Temple and Lehmann bounds for a potential that changes its power in the d wave

In the continuum in three dimensions, H = −∇² + V(r) (ħ = 1, mass ½), with V(r) = 0.5√(1 + r⁴). Bound the lowest level E with ℓ = 2, using N-term polynomials in r times r³ e^(−1.5r) or in r² times r³ e^(−0.35r²) as reduced radial functions. Errors are relative to the kinetic energy.

Bounds are rounded outwards (lower ones down, upper ones up), and Temple's parameter ρ is rounded down. Errors and the gap come from the printed numbers.

Temple's bound, E ≥ ⟨H⟩ − σ²/(ρ − ⟨H⟩) with σ² = ⟨H²⟩ − ⟨H⟩², follows from (H − E)(H − ρ) ≥ 0. It needs a ρ above ⟨H⟩ and no higher than the rest of this sector's spectrum. Interval arithmetic shows V ≥ 0.066 + 0.495616r². That harmonic potential, a constant plus b²r² with b = 0.704, adds b(4n + 7) to that constant for n nodes. It therefore has its second level at 0.066 + 0.704·11 ≈ 7.810, so take ρ = 7.81. For reference, node counting gives 5.01594804 < E < 5.01594806, with a kinetic energy near 2.44. The tables give the N-term Ritz upper bound, that state's variance and Temple bound, and Lehmann's lower bound. Brackets give errors from the middle of the node count's interval.

For u = r³ e^(−1.5r), Hu/u = 9/r − 2.25 + 0.5√(1 + r⁴). ⟨1/r⟩ = 1/2 = 0.5 and ⟨√(1 + r⁴)⟩ ≈ 6.357069, so ⟨H⟩ ≈ 5.42853. The square is 81/r² − 40.5/r + 5.3125 + 0.25r⁴ + 9√(1 + r⁴)/r − 2.25√(1 + r⁴), so ⟨H²⟩ ≈ 24.3000 − 20.2500 + 5.3125 + 15.5556 + 21.8280 − 14.3034 ≈ 32.443 and σ² ≈ 2.974. Temple subtracts 2.974/2.381 ≈ 1.249.
With u normalized and ru added, the matrices of 1, H and H² are S ≈ [[1, 2.33333], [2.33333, 6.22222]], H ≈ [[5.42853, 13.2014], [13.2014, 39.3535]] and G ≈ [[32.4426, 83.6747], [83.6747, 292.605]]. From the unrounded entries, Ritz's equation is λ² − 14.8171λ + 50.5985 ≈ 0. Lehmann's bound, the best Temple bound in the span, is the root below ρ of det(G − ρH − λ(H − ρS)), here λ² − 21.1901λ + 71.8614 ≈ 0.
N | Ritz | its σ² | its Temple bound | Lehmann
1 | 5.429 (17%) | 2.974 | 4.17 (35%) | 4.17 (35%)
2 | 5.34 (13%) | 2.81 | 4.20 (33%) | 4.23 (32%)
3 | 5.154 (5.7%) | 1.42 | 4.61 (17%) | 4.79 (9.3%)
4 | 5.043 (1.1%) | 0.480 | 4.86 (6.4%) | 4.946 (2.9%)
6 | 5.028 (0.49%) | 0.261 | 4.934 (3.4%) | 4.986 (1.2%)
8 | 5.0176 (0.068%) | 0.0535 | 4.998 (0.74%) | 5.0079 (0.33%)
At N = 8 (1.3 s), the Ritz state's innermost 1% of probability carries 71% of σ², and its outermost 1% carries 12%.

For u = r³ e^(−0.35r²), Hu/u = 4.9 − 0.49r² + 0.5√(1 + r⁴). ⟨r²⟩ = 5 and ⟨√(1 + r⁴)⟩ ≈ 5.13211198, so ⟨H⟩ ≈ 5.01605599. The square is 24.26 − 4.802r² + 0.4901r⁴ + 4.9√(1 + r⁴) − 0.49r²√(1 + r⁴), so ⟨H²⟩ ≈ 24.2600000 − 24.0100000 + 15.7532143 + 25.1473487 − 15.9890174 ≈ 25.1615456 and σ² ≈ 0.0007279. Temple subtracts 0.0007279/2.794 ≈ 0.0002605.
Adding r²u gives S ≈ [[1, 5], [5, 32.1429]], H ≈ [[5.01606, 25.0653], [25.0653, 181.26]] and G ≈ [[25.1615, 125.614], [125.614, 1066.28]]. From the unrounded entries, Ritz's equation is λ² − 12.8571692λ + 39.3314313 ≈ 0. Lehmann's is λ² − 12.8996191λ + 39.5436531 ≈ 0.
N | Ritz | its σ² | its Temple bound | Lehmann
1 | 5.01606 (0.0046%) | 0.000728 | 5.01579 (0.0065%) | 5.01579 (0.0065%)
2 | 5.016045 (0.0040%) | 0.000694 | 5.01579 (0.0065%) | 5.01579 (0.0065%)
3 | 5.01597854 (0.0012%) | 0.0003173 | 5.015864 (0.0034%) | 5.015866 (0.0034%)
4 | 5.0159596 (0.00047%) | 0.000156 | 5.015903 (0.0018%) | 5.015904 (0.0018%)
6 | 5.0159503 (0.000092%) | 0.0000437 | 5.015934 (0.00058%) | 5.015934 (0.00058%)
8 | 5.01594859 (0.000022%) | 0.0000137 | 5.0159436 (0.00018%) | 5.0159436 (0.00018%)
At N = 8 (1.2 s), the Ritz state's innermost 1% of probability carries 44% of σ², and its outermost 1% carries 16%. The node count's ρ = 7.84 would take Lehmann's bound to 5.0159438 (0.00017%).

With ρ = 7.81, the tables give at best 5.0159436 ≤ E ≤ 5.01594859, a gap of 0.00020%.